Magnetization steps of spins 1/2 on a triangle between two hexagons

All 15 sites have spin s = 1/2. H = Σ J Sᵢ·Sⱼ over 24 bonds:
J = 3 on 1–6, 2–3, 2–13, 4–5, 4–14, 6–15, 7–12, 8–9, 8–13, 10–11, 10–14, 12–15
J = 1 on 1–2, 1–3, 1–5, 3–4, 3–5, 5–6, 7–8, 7–9, 7–11, 9–10, 9–11, 11–12
Bound the lowest energy E(S) of each total spin. With M the total Sᶻ, which M are provably the ground state's in H − hM?

Bounds on E(S) are rounded outwards (lower ones down, upper ones up). Gaps, steps and percentages come from the printed numbers.

The polarized state has E(15/2) = 12×0.25 + 12×0.75 = 12. A magnon Σ uᵢS⁻ᵢ lowers this by ε if εuᵢ = Σⱼ J sⱼ(uᵢ − uⱼ). Here Σⱼ J sⱼ is 3 on {1,3,5,7,9,11,13,14,15} and 3.5 on {2,4,6,8,10,12}, which leads to ε(ε − 5/2)(ε − 6)(ε² − (11/2)ε + 3)(ε² − 7ε + 21/2)²(ε³ − 10ε² + 27ε − 63/4)² = 0. The largest ε is 6. Magnons are bosons whose hard cores and SᶻSᶻ repulsion (J > 0) only raise the energy, so E(15/2 − k) ≥ 12 − 6k, and ε is the saturation field. A mode with this ε has u = 2 on {13,14,15}, 1 on {1,3,5,7,9,11} and −2 on {2,4,6,8,10,12}.

For S = 5/2, split H − 5.4M into solvable pieces, whose minima add up to a lower bound. S(A) sums the spins on the sites A, and a ⊗ b → c gives the sizes of two spins and of their sum. M′ is a piece's own M:
  1.2 S₁·S₆ − 1.2M′ is least at 1/2 ⊗ 1/2 → 0: 1.2×(−0.75) − 1.2×0 = −0.9; likewise S₂·S₃, S₄·S₅, S₇·S₁₂, S₈·S₉ and S₁₀·S₁₁
  1.5 S₂·S₁₃ − 1.5M′ is least at 1/2 ⊗ 1/2 → 0: 1.5×(−0.75) − 1.5×0 = −1.125; likewise S₄·S₁₄, S₆·S₁₅, S₈·S₁₃, S₁₀·S₁₄ and S₁₂·S₁₅
  0.8 S₂·S(3,13) − 1.2M′ is least at 1/2 ⊗ 1 → 1/2: 0.8×(−1) − 1.2×(1/2) = −1.4; likewise S₄·S(5,14), S₆·S(1,15), S₈·S(9,13), S₁₀·S(11,14) and S₁₂·S(7,15)
  0.7 S₁₃·S(2,8) is least at 1/2 ⊗ 1 → 1/2: 0.7×(−1) = −0.7; likewise S₁₄·S(4,10) and S₁₅·S(6,12)
  0.5 S(1,2,3)² − 1.5M′ is least at spin 1/2: 0.5×0.75 − 1.5×(1/2) = −0.375; likewise S(1,5,6)², S(3,4,5)², S(7,8,9)², S(7,11,12)² and S(9,10,11)²
Bonds in several pieces get their full J: 1.2 + 1 + 0.8 = 3 on 1–6; 1.5 + 0.8 + 0.7 = 3 on 2–13 (and bonds equivalent by symmetry). The pieces' fields total 2×1.5 + 2×1.2 = 5.4 on every site. Subtract the squares' s(s+1) terms, 6.75. The sum is −6×0.9 − 6×1.125 − 6×1.4 − 3×0.7 − 6×0.375 − 6.75 = −31.65, so at M = S, E(S) ≥ −31.65 + 5.4S.

A moment bound minimizes ⟨H⟩ requiring only ⟨O†O⟩ ≥ 0 for spin polynomials O of a given degree (at degree 3, scalars and vectors on connected sites), and that S² acts as S(S+1) in the moments used. From degree 2 it also uses two facts about a sector's lowest state: ⟨[H, Sᵢ·Sⱼ×Sₖ]⟩ = 0, and ⟨[O, [H, O]]⟩ ≥ 0 for O = Σ c Sᵢ·Sⱼ. At S = 5/2 the sizes are 19 (<0.1 s), 712 (3 s) and 1902 (6 s) moments. Certified bounds on E(S), with the pieces retuned for each S:
S | multiplets | magnons ≥ | pieces ≥ | degree 1 ≥ | degree 2 ≥ | degree 3 ≥ | trial ≤
13/2 | 14 | 6.000 | 5.666 | −10.984 | 5.969 | 5.999 | 6.000
11/2 | 90 | 0.000 | −0.667 | −15.962 | −0.240 | 0.068 | 0.134
9/2 | 350 | −6.000 | −7.000 | −20.159 | −5.812 | −5.596 | −5.540
7/2 | 910 | −12.000 | −12.750 | −23.584 | −10.527 | −10.090 | −9.848
5/2 | 1638 | −18.000 | −18.150 | −26.242 | −14.423 | −14.031 | −13.834
3/2 | 2002 | −24.000 | −19.500 | −27.476 | −17.297 | −17.267 | −17.258
1/2 | 1430 | −30.000 | −19.500 | −27.750 | −17.705 | −17.655 | −17.639

Relative to the spectrum's width, about 12 + 17.639 = 29.639, the worst gaps to the trial energies are 42% for magnons (at S = 1/2), 15% for pieces (at S = 5/2), 57% for degree 1 (at S = 13/2), 2.3% for degree 2 (at S = 7/2) and 0.82% for degree 3 (at S = 7/2).

M = S is lowest wherever its trial energy − hS is below the lower bound − hS′ of every other spin S′. That proves these steps below saturation:
  M = 1/2 between h = 0 and −17.267 + 17.639 = 0.372
  M = 3/2 between h = −17.258 + 17.655 = 0.397 and −14.031 + 17.258 = 3.227
  M = 5/2 between h = −13.834 + 17.267 = 3.433 and −10.09 + 13.834 = 3.744
  M = 7/2 between h = −9.848 + 14.031 = 4.183 and −5.596 + 9.848 = 4.252
  M = 9/2 between h = −5.54 + 10.09 = 4.55 and 0.068 + 5.54 = 5.608
  M = 11/2 between h = 0.134 + 5.596 = 5.73 and 6 − 0.134 = 5.866
  M = 13/2 between h = 6 − 0.068 = 5.932 and 12 − 6 = 6
The widest of these, at 1/5 of the full M, spans 47% of the saturation field.